C₂¹¹⁺ at a bond length of 1.5, lowest δg state: from a local energy fitted at a few configurations to a proof

An electron moves around two fixed nuclei on the z axis: A, of charge 6, at z = −0.75, and B, of charge 6, at z = 0.75. Its distances are a from A and b from B. E is the lowest level with angular momentum 2 about the z axis. In atomic units, without the constant Coulomb energy between A and B,
  H = −∇²/2 + V, with V = −6/a − 6/b.
A large variational calculation gives E ≈ −5.53847 (computed), and the continuum for this symmetry starts at 0. The task is to prove a lower bound without a basis set.

The configurations are |a − b| ≤ 1.5 ≤ a + b. Let c = (a² + b² − 2.25)/(2ab), the cosine of the angle between the directions to A and B. The lowest state is unique and has no nodes beyond those that its symmetry forces, so it is χ times a function of a and b that is symmetric in a and b, where χ = (x + iy)². As ∇²χ = 0, ∇²(χf) = χΔf, where Δf = ∇²f + 2∇χ·∇f/χ. Then
  |∇a|² = 1, |∇b|² = 1, ∇a·∇b = c, Δa = 6/a, Δb = 6/b.

The local energy of φ = χ exp(−S) is
  W = Hφ/φ = V + ΔS/2 − |∇S|²/2.
For any state ψ of this form, integration by parts gives ⟨ψ|H − W|ψ⟩ = ∫|∇ψ − ψ∇φ/φ|²/2 ≥ 0, so E ≥ inf W (Barta's inequality). Here S must be finite inside the region. It may have cusps, but no kink across a surface, which would add a delta function to W. It is easy to choose the coefficients that maximize the lowest W on a sample of configurations, but that proves nothing, since the optimum tends to push W down wherever it is not sampled. So minimize W numerically to find a counterexample, a simple configuration where W is lower, add it to the sample, and optimize again. The coefficients are rounded one at a time, optimizing the rest again. Rounding can lower W a little. The final bound is a round number just below inf W, and its gap to E comes from the printed numbers. Where W can diverge, the constraint is that its leading coefficient is not negative. Limits are for ε → 0⁺.

Take S = α(a + b) + β(a − b)² + γ ln(1 + a + b), for which
  W = 3(α − 2)/a + 6β(a − b)/a + 3(α − 2)/b − 6β(a − b)/b + 2β − 2βc + 3γ/(a(1 + a + b)) + 3γ/(b(1 + a + b)) − γ/(1 + a + b)² − γc/(1 + a + b)² − (α + 2β(a − b) + γ/(1 + a + b))²/2 − (α − 2β(a − b) + γ/(1 + a + b))²/2 − c(α + 2β(a − b) + γ/(1 + a + b))(α − 2β(a − b) + γ/(1 + a + b)).
The last two terms of S were picked by scanning about 25 simple ones, with constants sized from the variational wave function. That scan already optimized S over all configurations, and proved E ≥ −5.5487 with
  S = 1.6656(a + b) − 0.217(a − b)² − 0.613 ln(1 + a + b).
Here the coefficients are found again from a sample, and the known optimum's gap to E sets how finely to round, and when to stop.

Begin with a sample of typical configurations, drawn at random from the variational wave function and moved to the nearest points of a coarse grid:
  a = 1.5, b = 1 (on the side of B): W = −4α²/3 − 16αγ/21 − 2β²/3 − 16γ²/147 + 5α + β/3 + 194γ/147 − 10
  a = 1.85, b = 1.65 (on the side of B): W ≈ −6.87961 + 3.4398α + 0.645373β + 0.683512γ − (1.27984α + 0.28441γ)² − (0.240665β)²
  a = 2, b = 1.5 (on the side of B): W = −5α²/3 − 20αγ/27 − β²/3 − 20γ²/243 + 7α/2 + β/6 + 169γ/243 − 7
  a = 1.2, b = 0.7 (on the side of B): W ≈ −13.5714 + 6.78571α + 0.595238β + 2.24364γ − (0.899735α + 0.310254γ)² − (1.09109β)²

Round 1. The best coefficients for the sample are about γ = −0.67, β = 0.25 and α = 1.6514, and the lowest W in it is then −5.4278. That is above the computed E, so W must be lower somewhere else.
A counterexample is a = 1.5 + ε, b = ε (at B), where
  εW → 3α − 9β + 6γ/5 − 6.
With these coefficients that is −4.1, so W → −∞. Add it to the sample.

Round 2. The best coefficients for the sample are about γ = −0.628, β = −0.195 and α = 1.6665, and the lowest W in it is then −5.5353. That is above the computed E, so W must be lower somewhere else.
A counterexample is a = 1.475, b = 0.025 (between A and B, on the side of B), where
  W = −16.82β² + 7200α/59 − 19948β/59 + 2880γ/59 − 14400/59.
With these coefficients that is −6.063. Add it to the sample.

Round 3. The best coefficients for the sample are about γ = −0.628, β = −0.1965 and α = 1.6668, and the lowest W in it is then −5.5360. That is above the computed E, so W must be lower somewhere else.
A counterexample is a = 1.4, b = 0.1 (between A and B, on the side of B), where
  W = −13.52β² + 225α/7 − 479β/7 + 90γ/7 − 450/7.
With these coefficients that is −5.860. Add it to the sample.

Round 4. The best coefficients for the sample are about γ = −0.627, β = −0.2013 and α = 1.667, and the lowest W in it is then −5.5384.
A counterexample is a = 1.3, b = 0.2 (between A and B, on the side of B), where
  W ≈ −34.6 + 17.3α − 23.9β + 6.92γ − (3.11β)².
With these coefficients that is −5.681. Add it to the sample.

Round 5. The best coefficients for the sample are about γ = −0.5, β = −0.1914 and α = 1.6358, and the lowest W in it is then −5.5410.
A counterexample is a = 1.6, b = 0.3 (on the side of B), where
  W ≈ −23.75 + 11.875α − 19.958β + 3.9264γ − (1.1902α + 0.41043γ)² − (1.9858β)².
With these coefficients that is −5.646. Add it to the sample.

Round 6. The best coefficients for the sample are about γ = −0.56, β = −0.199 and α = 1.651, and the lowest W in it is then −5.5413.
A counterexample is a = 1.6, b = 0.5 (on the side of B), where
  W ≈ −15.75 + 7.875α − 7.775β + 2.3998γ − (1.1619α + 0.3748γ)² − (1.7737β)².
With these coefficients that is −5.5883. Add it to the sample.

Round 7. The best coefficients for the sample are about γ = −0.625, β = −0.208 and α = 1.6673, and the lowest W in it is then −5.5416.
A counterexample is a = 1.2, b = 0.3 (between A and B, on the side of B), where
  W = −6.48β² + 12.5α − 9.5β + 5γ − 25.
With these coefficients that is −5.5881. Add it to the sample.

Round 8. The best coefficients for the sample are about γ = −0.597, β = −0.207 and α = 1.6605, and the lowest W in it is then −5.5428.
A counterexample is a = 1.5, b = 0.6 (on the side of B), where
  W ≈ −14 + 7α − 3.8β + 2.13319γ − (1.09545α + 0.353369γ)² − (1.60997β)².
With these coefficients that is −5.5602. Add it to the sample.

Round 9. The best coefficients for the sample are about γ = −0.624, β = −0.2135 and α = 1.6677, and the lowest W in it is then −5.5445.
A counterexample is a = 1/ε + 1.5, b = 1/ε (far away, on the axis, on the side of B), where
  W → −2α².
With these coefficients that is −5.5624. Add it to the sample.

Round 10. The best coefficients for the sample are about γ = −0.61, β = −0.2126 and α = 1.6643, and the lowest W in it is then −5.5448.
A counterexample is a = 1.6, b = 0.8 (on the side of B), where
  W ≈ −11.25 + 5.625α − 1.74219β + 1.53581γ − (1.17094α + 0.344393γ)² − (1.26886β)².
With these coefficients that is −5.5506. Add it to the sample.

Round 11. The best coefficients for the sample are about γ = −0.613, β = −0.216 and α = 1.6653, and the lowest W in it is then −5.5465.
A counterexample is a = 1.6, b = 0.9 (on the side of B), where
  W = −25α²/18 − 50αγ/63 − 539β²/450 − 50γ²/441 + 125α/24 − 59β/72 + 2425γ/1764 − 125/12.
With these coefficients that is −5.5489. Add it to the sample.

Round 12. The best coefficients for the sample are about γ = −0.612, β = −0.219 and α = 1.6655, and the lowest W in it is then −5.5478.
A counterexample is a = 1.7, b = 1.1 (on the side of B), where
  W ≈ −8.98396 + 4.49198α − 0.144385β + 1.07859γ − (1.22256α + 0.321726γ)² − (0.853054β)².
With these coefficients that is −5.5489. Add it to the sample.

Round 13. The best coefficients for the sample are about γ = −0.61, β = −0.215 and α = 1.6655, and the lowest W in it is then −5.5485.
No configuration is much lower now. With S = 1.6655(a + b) − 0.215(a − b)² − 0.61 ln(1 + a + b), the inequality W ≥ −5.5497, with its denominators cleared, was verified rigorously for all configurations by Bernstein subdivision. That proves E ≥ −5.5497, which leaves a gap of 0.011 to the computed E. This bound is worse than the −5.5487 that the scan had already proved. Without rounding, the lowest W in the sample could reach −5.5484 (computed). So no coefficients can give more than about that, and the rest of the gap needs more terms.